Casimir bounds for a Heisenberg magnet on a graph of six sites and eight bonds

Site i has spin sᵢ and spin vector Sᵢ (ħ = 1). Enclose the lowest eigenvalue E₀ of
  (a) H = 3S₁·S₂ + 3S₁·S₃ + 3S₂·S₄ + 4S₂·S₅ + 4S₃·S₅ + 3S₃·S₆ + 3S₄·S₆ + 4S₅·S₆, with spin 2 on sites 1, 4 and 5; 1 on sites 2, 3 and 6
  (b) H = S₁·S₂ + S₁·S₃ + S₂·S₄ + 2S₂·S₅ + 2S₃·S₅ + S₃·S₆ + S₄·S₆ + 2S₅·S₆, with all spins 1/2
  (c) H = S₁·S₂ + S₁·S₃ + S₂·S₄ + S₂·S₅ + S₃·S₅ + S₃·S₆ + S₄·S₆ + S₅·S₆, with all spins 1/2

Bounds are rounded outwards (lower ones down, upper ones up). Percentages come from the rounded numbers as printed.

(a) Giving each term its own lowest eigenvalue, E₀ ≥ −78. Larger blocks can do better, and the addition of angular momenta solves some of them.

If the spins of two groups of sites add up to p ≥ q, the scalar product of their spin vectors is at least −q(p + 1). Allowing stars (a site with some of its neighbours), write H as the sum of the left sides in
  3S₂·(S₁ + S₄ + S₅) ≥ −3·1·7 = −21
  3S₃·(S₁ + S₅ + S₆) ≥ −3·1·6 = −18
  S₅·(S₂ + S₃ + S₆) ≥ −2·4 = −8
  3S₆·(S₄ + S₅) ≥ −3·1·5 = −15
The shared terms add up: 3 + 1 = 4 for S₂·S₅, S₃·S₅; 1 + 3 = 4 for S₅·S₆. So E₀ ≥ −62.

Over all pairs of a group with total spin S, Σ Sᵢ·Sⱼ = [S(S+1) − Σ sᵢ(sᵢ+1)]/2. Allowing fully connected groups, write H as the sum of the left sides in
  S₂·S₅ ≥ −1·3 = −3
  3S₂·(S₁ + S₄ + S₅) ≥ −21
  3S₃·(S₁ + S₅) ≥ −15
  S₆·(S₄ + S₅) ≥ −1·5 = −5
  2S₆·(S₃ + S₄ + S₅) ≥ −2·1·6 = −12
  S₃·S₅ + S₃·S₆ + S₅·S₆ ≥ (0 − 2·2 − 6)/2 = −5
Here 1 + 3 = 4 for S₂·S₅; 3 + 1 = 4 for S₃·S₅; 1 + 2 = 3 for S₄·S₆; 1 + 2 + 1 = 4 for S₅·S₆; 2 + 1 = 3 for S₃·S₆. So E₀ ≥ −61. Allowing bipartite blocks (two groups with every bond between them) gains nothing.

For an upper bound, take the state with
  S₁ + S₄ + S₅ (spin 6) and S₂ + S₃ + S₆ (spin 3) coupled to spin 3 up, with scalar product −21 and ⟨S₁ᶻ⟩ = ⟨S₄ᶻ⟩ = ⟨S₅ᶻ⟩ = 7/4, ⟨S₂ᶻ⟩ = ⟨S₃ᶻ⟩ = ⟨S₆ᶻ⟩ = −3/4
In a group of sites at its largest spin p, Sᵢ acts as sᵢ/p times the group's spin, and an inner bond gives sᵢsⱼ. The moments follow from a rule: if spins p and q are coupled to total spin S with Sᶻ = S, the first has the mean z component [S(S+1) + p(p+1) − q(q+1)]/(2S + 2). This gives ⟨H⟩ = 3·(−7/3) + 3·(−7/3) + 3·(−7/3) + 4·(−7/3) + 4·(−7/3) + 3 + 3·(−7/3) + 4·(−7/3) = −53.

Hence −61 ≤ E₀ ≤ −53, a gap of 15% of the trial energy's depth below the spectrum's mean (at 0). Numerically (uncertified) E₀ ≈ −55.0303, so the lower bound has 75% of the slack.

(b) Term by term, E₀ ≥ −33/4.

Allowing stars, write H as the sum of the left sides in
  S₂·(S₁ + S₄ + S₅) ≥ −(1/2)·(5/2) = −5/4
  S₃·(S₁ + S₅ + S₆) ≥ −5/4
  S₅·(S₂ + S₃ + S₆) ≥ −5/4
  S₆·(S₄ + S₅) ≥ −(1/2)·2 = −1
Here 1 + 1 = 2 for S₂·S₅, S₃·S₅, S₅·S₆. So E₀ ≥ −19/4 = −4.75. Allowing fully connected groups gains nothing. Allowing bipartite blocks gains nothing.

For an upper bound, take a + b + c, where a = (1,2)(3,5)(4,6), b = (1,3)(2,4)(5,6), c = (1,3)(2,5)(4,6) are products of singlets (↑↓ − ↓↑)/√2. Between two of them, Sᵢ·Sⱼ is −3/4 or 3/4 times the overlap if their bonds link i to j in an odd or even number of steps, and otherwise 0. So
  ⟨a|H|a⟩ = (3/4)(−1 − 2 − 1) = −3
  ⟨a|b⟩ = 1/4, ⟨a|H|b⟩ = (3/16)(−1 − 1 − 1 − 2 − 2 + 1 − 1 − 2) = −27/16
  ⟨a|c⟩ = 1/2, ⟨a|H|c⟩ = (3/8)(−1 − 1 − 2 − 2 − 1) = −21/8
  ⟨b|H|b⟩ = (3/4)(−1 − 1 − 2) = −3
  ⟨b|c⟩ = 1/2, ⟨b|H|c⟩ = (3/8)(−1 − 1 − 2 − 1 − 2) = −21/8
  ⟨c|H|c⟩ = (3/4)(−1 − 2 − 1) = −3
and ⟨H⟩ = [−3 + 2·(−27/16) + 2·(−21/8) − 3 + 2·(−21/8) − 3]/[1 + 2·(1/4) + 2·(1/2) + 1 + 2·(1/2) + 1] = −183/44 ≤ −4.1590.

Hence −4.75 ≤ E₀ ≤ −4.1590, a gap of 14% of the trial energy's depth below the spectrum's mean (at 0). Numerically E₀ ≈ −4.1768, so the lower bound has 97% of the slack.

(c) Term by term, E₀ ≥ −6.

Allowing stars, write H as the sum of the left sides in
  S₂·(S₁ + S₄ + S₅) ≥ −5/4
  S₃·(S₁ + S₅ + S₆) ≥ −5/4
  S₆·(S₄ + S₅) ≥ −1
So E₀ ≥ −7/2 = −3.5. Allowing fully connected groups gains nothing. Allowing bipartite blocks gains nothing.

For an upper bound, take a + b + c, where a = (1,2)(3,5)(4,6), b = (1,3)(2,5)(4,6), c = (1,3)(2,4)(5,6). So
  ⟨a|H|a⟩ = (3/4)(−1 − 1 − 1) = −9/4
  ⟨a|b⟩ = 1/2, ⟨a|H|b⟩ = (3/8)(−1 − 1 − 1 − 1 − 1) = −15/8
  ⟨a|c⟩ = 1/4, ⟨a|H|c⟩ = (3/16)(−1 − 1 − 1 − 1 − 1 + 1 − 1 − 1) = −9/8
  ⟨b|H|b⟩ = (3/4)(−1 − 1 − 1) = −9/4
  ⟨b|c⟩ = 1/2, ⟨b|H|c⟩ = (3/8)(−1 − 1 − 1 − 1 − 1) = −15/8
  ⟨c|H|c⟩ = (3/4)(−1 − 1 − 1) = −9/4
and ⟨H⟩ = [−9/4 + 2·(−15/8) + 2·(−9/8) − 9/4 + 2·(−15/8) − 9/4]/[1 + 2·(1/2) + 2·(1/4) + 1 + 2·(1/2) + 1] = −3.

Hence −3.5 ≤ E₀ ≤ −3, a gap of 17% of the trial energy's depth below the spectrum's mean (at 0). Numerically E₀ ≈ −3.0000, so the lower bound has all of the slack.